Ground-state bootstrap of a Kerr oscillator with one-, three- and four-photon driving

A bosonic mode a has, with no cut-off on the number of quanta,
  H = 0.25a†³a³ − 0.5a†²a² − 6a†a − 0.25(a† + a) − (a†³ + a³) − 0.25(a†⁴ + a⁴).
Bound its lowest eigenvalue E₀ on both sides.

Bounds, including derived ones, are rounded outwards (lower ones down, upper ones up). Widths and growth factors come from the printed numbers, and keep two significant digits.

Means are taken in a ground state, averaged over complex conjugation, so they are real. The equation of motion is
  [a, H] = 0.75a†²a³ − a†³ − a†a² − 3a†² − 6a − 0.25
For y(m, n) = ⟨a†ᵐaⁿ⟩, stationarity is the recursion
  0.75(m − n) y(m + 2, n + 2) + n y(m + 3, n − 1) + 0.25(m − n)(3m + 3n − 7) y(m + 1, n + 1) − m y(m − 1, n + 3) + 3n y(m + 2, n − 1) − 3m y(m − 1, n + 2) + 1.5n(n − 1) y(m + 2, n − 2) + 0.25(m − n)(m² + mn + n² − 5m − 5n − 20) y(m, n) − 1.5m(m − 1) y(m − 2, n + 2) + 3n(n − 1) y(m + 1, n − 2) + 0.25n y(m, n − 1) − 0.25m y(m − 1, n) − 3m(m − 1) y(m − 2, n + 1) + n(n − 2)(n − 1) y(m + 1, n − 3) − m(m − 2)(m − 1) y(m − 3, n + 1) + n(n − 2)(n − 1) y(m, n − 3) − m(m − 2)(m − 1) y(m − 3, n) + 0.25n(n − 3)(n − 2)(n − 1) y(m, n − 4) − 0.25m(m − 3)(m − 2)(m − 1) y(m − 4, n) = 0
Some of its first cases, as ⟨[O, H]⟩ = 0, are
  O = a: 0.75⟨a†²a³⟩ − ⟨a³⟩ − ⟨a†a²⟩ − 3⟨a²⟩ − 6⟨a⟩ − 0.25 = 0
  O = a²: 1.5⟨a†²a⁴⟩ − 2.5⟨a†a³⟩ − 6⟨a†a²⟩ − 16⟨a²⟩ − 6.5⟨a⟩ = 0
  O = a†a²: 0.75⟨a†³a⁴⟩ + ⟨a⁵⟩ − 2⟨a†a⁴⟩ + 0.5⟨a†²a³⟩ + 3⟨a⁴⟩ − 6⟨a†a³⟩ − 3⟨a³⟩ − 7⟨a†a²⟩ − 5.75⟨a²⟩ − 0.5⟨a†a⟩ = 0
  O = a³: 2.25⟨a†²a⁵⟩ + 1.5⟨a†a⁴⟩ − 3⟨a†²a³⟩ − 9⟨a†²a²⟩ − 19.5⟨a³⟩ − 9⟨a†a²⟩ − 0.75⟨a²⟩ − 18⟨a†a⟩ − 6⟨a⟩ − 6 = 0
No operator lowers the ground energy, so ⟨O†[H, O]⟩ ≥ 0:
  O = a: −0.75⟨a†³a³⟩ + ⟨a⁴⟩ + ⟨a†²a²⟩ + 3⟨a³⟩ + 6⟨a†a⟩ + 0.25⟨a⟩ ≥ 0
  O = a†: 0.75⟨a†³a³⟩ − ⟨a⁴⟩ + 1.25⟨a†²a²⟩ − 3⟨a³⟩ − 8⟨a†a⟩ − 0.25⟨a⟩ − 6 ≥ 0
  O = a†a: 4⟨a⁴⟩ + 9⟨a³⟩ + 0.25⟨a⟩ ≥ 0
  O = a²: −1.5⟨a†⁴a⁴⟩ + 2⟨a†a⁵⟩ + 0.5⟨a†³a³⟩ + 6⟨a†a⁴⟩ + 3⟨a⁴⟩ + 13⟨a†²a²⟩ + 6⟨a³⟩ + 0.5⟨a†a²⟩ ≥ 0
  O = a†²: 1.5⟨a†⁴a⁴⟩ − 2⟨a†a⁵⟩ + 11.5⟨a†³a³⟩ − 6⟨a†a⁴⟩ − 7⟨a⁴⟩ + 2⟨a†²a²⟩ − 18⟨a³⟩ − 0.5⟨a†a²⟩ − 55⟨a†a⟩ − ⟨a⟩ − 26 ≥ 0

By themselves, squares O†O with O above degree 3 add nothing, since their leading terms can't cancel. They count in the rows that impose both ⟨O†O⟩ ≥ 0 and ⟨O†[H, O]⟩ ≥ 0. The table has the least and greatest ⟨H⟩ that the constraints allow, for all O up to a degree, from exactly checked semidefinite duals. The width between them is relative to 0.985, the best upper bound's gain over the best coherent state, whose energy is about −48.810.

constraints | free moments | lower | upper | width | seconds
squares only | 15 | −49.841 | none | — | 0.02
both, degree 3 | 19 | −49.841 | −10.011 | 40 | 0.09
both, degree 4 | 24 | −49.7990 | −22.047 | 28 | 0.1
both, degree 5 | 29 | −49.7951943 | −34.778 | 15 | 0.2
both, degree 6 | 34 | −49.79519065 | −35.223 | 15 | 0.5
both, degree 7 | 39 | −49.795190482 | −39.443 | 11 | 1
both, degree 8 | 44 | −49.795190482 | −49.79479 | 4.1×10⁻⁴ | 2
both, degree 9 | 49 | −49.795190482 | −49.795190481 | 1.0×10⁻⁹ | 5

A trial state with 70 oscillator states gives E₀ ≤ −49.795190481. With constraints left out at degree 8, and a looser tolerance that alone can cost up to 10⁻⁸, each bound's distance from the opposite end of the best interval, [−49.795190482, −49.795190481], grows by the factor in brackets:

restriction | lower | upper
O above degree 3 only annihilates | −49.7990 (×3.8×10⁶) | −20.238 (×74000)
O above degree 3 has at most one creation operator | −49.795268 (×78000) | −32.106 (×44000)
⟨O†[H, O]⟩ ≥ 0 only to degree 7, stationarity kept | −49.795190483 (×2.0) | −49.659 (×340)
⟨O†O⟩ only to degree 7 | −49.795190486 (×5.0) | −49.607 (×470)

With ⟨H⟩ at most the trial state's energy, the constraints bound other means, beside uncertified values.

mean of | certified at degree 8 | an optimum with squares only
a†a | [5.98610, 5.98611] | 5.99
a†²a² | [34.16253, 34.16254] | 34.17
a† + a | [4.87793, 4.87794] | 4.85
a†² + a² | [11.57685, 11.57686] | 11.48

The best coherent state, rounded to a = 2.4, gives E₀ ≤ −48.809. The ratio ⟨a†²a²⟩/⟨a†a⟩² is in [0.9533, 0.9534], so the number distribution is narrower than Poisson's. The variance of a + a† is in [0.7547, 0.7549], below the vacuum's 1.